Electron capture from hydrogen (n = 4) into B⁴⁺ (n = 15)

An electron in ℝ³ has H = −½Δ − 5/r_A − 1/r_B in atomic units, with A and B fixed R apart. In ξ = (r_A+r_B)/R and η = (r_B−r_A)/R, the level 17vπ of BH⁵⁺ has axial angular momentum m = 1, no node in ξ and 15 nodes in η, and 18wπ has one more in η (the names are those of the united atom). How close do their energies E come for 120 ≤ R ≤ 200?

Bounds are rounded outwards (lower ones down, upper ones up). Percentages and the tables' bounds on the gap come from the printed numbers.

A's n = 15 parabolic state with n₁ = 0, n₂ = 13 has E ≈ −1/18 − 1/R − 117/(2R²) − 3555/R³, and B's n = 4 state with n₂ = 2 has E ≈ −1/32 − 5/R − 60/R² − 360/R³. To order 1/R these uncertified curves meet at 4/(7/288) = 165, and with all their terms at 160. Their combinations have 13 + 2 = 15 or 16 nodes in η.

With E = −2p²/R², 2r_Ar_B(H−E) is the sum of X = −∂(ξ²−1)∂ + 1/(ξ²−1) + p²(ξ²−1) − 6Rξ on ξ > 1 and Y = −∂(1−η²)∂ + 1/(1−η²) + p²(1−η²) − 4Rη on |η| < 1. Both levels use X's lowest eigenvalue α, with Y's 16th or 17th β. Those never coincide, so 17vπ and 18wπ can't cross. As α + β grows with p and vanishes at a level, the level is above a trial energy exactly when α + β > 0 there. On Laguerre and Legendre series, X and Y are diagonal plus a sum of squares. Dropping the squares beyond a cut gives exact floors under α and β, and zeroing the coefficients beyond it gives ceilings.
At R = 156.15 and p = 28.39, 17vπ has α ≤ −859.6 and β ≤ 859.5, so α + β ≤ −0.1, and 18wπ has α ≥ −859.63 and β ≥ 859.78, so α + β ≥ 0.15. In Y, 806.0(1−η²) − 624.6η crests at η = −0.39 with the value 927.0, 67.5 above 17vπ's β ≈ 859.5, so the electron has to tunnel from B to A.

At 156.15, cuts at N Laguerre and L Legendre terms give:
N | L | 17vπ | 18wπ | apart by at least | time
3 | 32 | [−0.108, −0.066] | [−0.092, −0.061] | overlap | 30 ms
3 | 35 | [−0.0838, −0.0661] | [−0.0740, −0.0640] | overlap | 40 ms
3 | 38 | [−0.0678, −0.0661] | [−0.0671, −0.0655] | overlap | 40 ms
4 | 41 | [−0.06628, −0.06611] | [−0.06611, −0.06605] | overlap | 40 ms
4 | 45 | [−0.0661364, −0.0661328] | [−0.0660917, −0.0660881] | 0.0000411 | 40 ms
5 | 49 | [−0.0661332, −0.0661331] | [−0.0660885, −0.0660883] | 0.0000446 | 40 ms

From 120 to 200 the two trade places. The last column has each one's probability (uncertified) of being on B's side of the crest in Y's potential.
R | 17vπ | 18wπ | gap ≤ | on B
120 | [−0.0780, −0.0779] | [−0.0730, −0.0729] | 0.0051 | 0.69, 0.22
155.5 | [−0.066278, −0.066277] | [−0.066184, −0.066183] | 9.5×10⁻⁵ | 0.92, 0.08
155.9 | [−0.066184, −0.066183] | [−0.066130, −0.066129] | 5.5×10⁻⁵ | 0.76, 0.24
156.15 | [−0.06613312, −0.06613311] | [−0.06608839, −0.06608838] | 4.48×10⁻⁵ | 0.46, 0.54
156.4 | [−0.066093, −0.066092] | [−0.066038, −0.066037] | 5.6×10⁻⁵ | 0.18, 0.82
157 | [−0.06602, −0.06601] | [−0.06590, −0.06589] | 0.00013 | 0.03, 0.97
200 | [−0.0627, −0.0626] | [−0.0579, −0.0578] | 0.0049 | <0.01, >0.99

A table says nothing between its rows, but the product RE falls as R grows, by the virial theorem. So on a stretch [x, y] the gap is at least (y × 18wπ's floor at y − x × 17vπ's ceiling at x)/y. For instance,
on [186, 200], (186×0.0635 − 200×0.0579)/200 ≥ 0.00115;
on [176.1, 186], (176.1×0.0642 − 186×0.0601)/186 ≥ 0.000682;
on [169.5, 176.1], (169.5×0.0647 − 176.1×0.0619)/176.1 ≥ 0.000375;
on [156.182, 156.232], (156.182×0.066127 − 156.232×0.066073)/156.232 ≥ 3.28×10⁻⁵;
on [156.134, 156.182], (156.134×0.066136 − 156.182×0.066083)/156.182 ≥ 3.26×10⁻⁵;
on [156.085, 156.134], (156.085×0.066145 − 156.134×0.066092)/156.134 ≥ 3.22×10⁻⁵;
on [128, 138.1], (128×0.0749 − 138.1×0.0689)/138.1 ≥ 0.000522;
on [120, 128], (120×0.0779 − 128×0.0712)/128 ≥ 0.00183.
36 stretches prove a gap of at least 3.00×10⁻⁵, 56 stretches (5.6 s) prove 4.10×10⁻⁵, and 104 stretches (7.8 s) prove 4.40×10⁻⁵. So the least gap is in [4.40×10⁻⁵, 4.48×10⁻⁵], which fixes it to 1.8%; its top end is 0.14% of hydrogen's n = 4 binding energy.

The slopes of the two series differ by 4/R² + 3/R³ − 9585/R⁴ = 0.000149 at R = 156. With that, Landau–Zener theory (no bound) gives even odds of capture in one passage at the radial speed π(4.48×10⁻⁵)²/(2 ln 2 × 0.000149) = 3.1×10⁻⁵.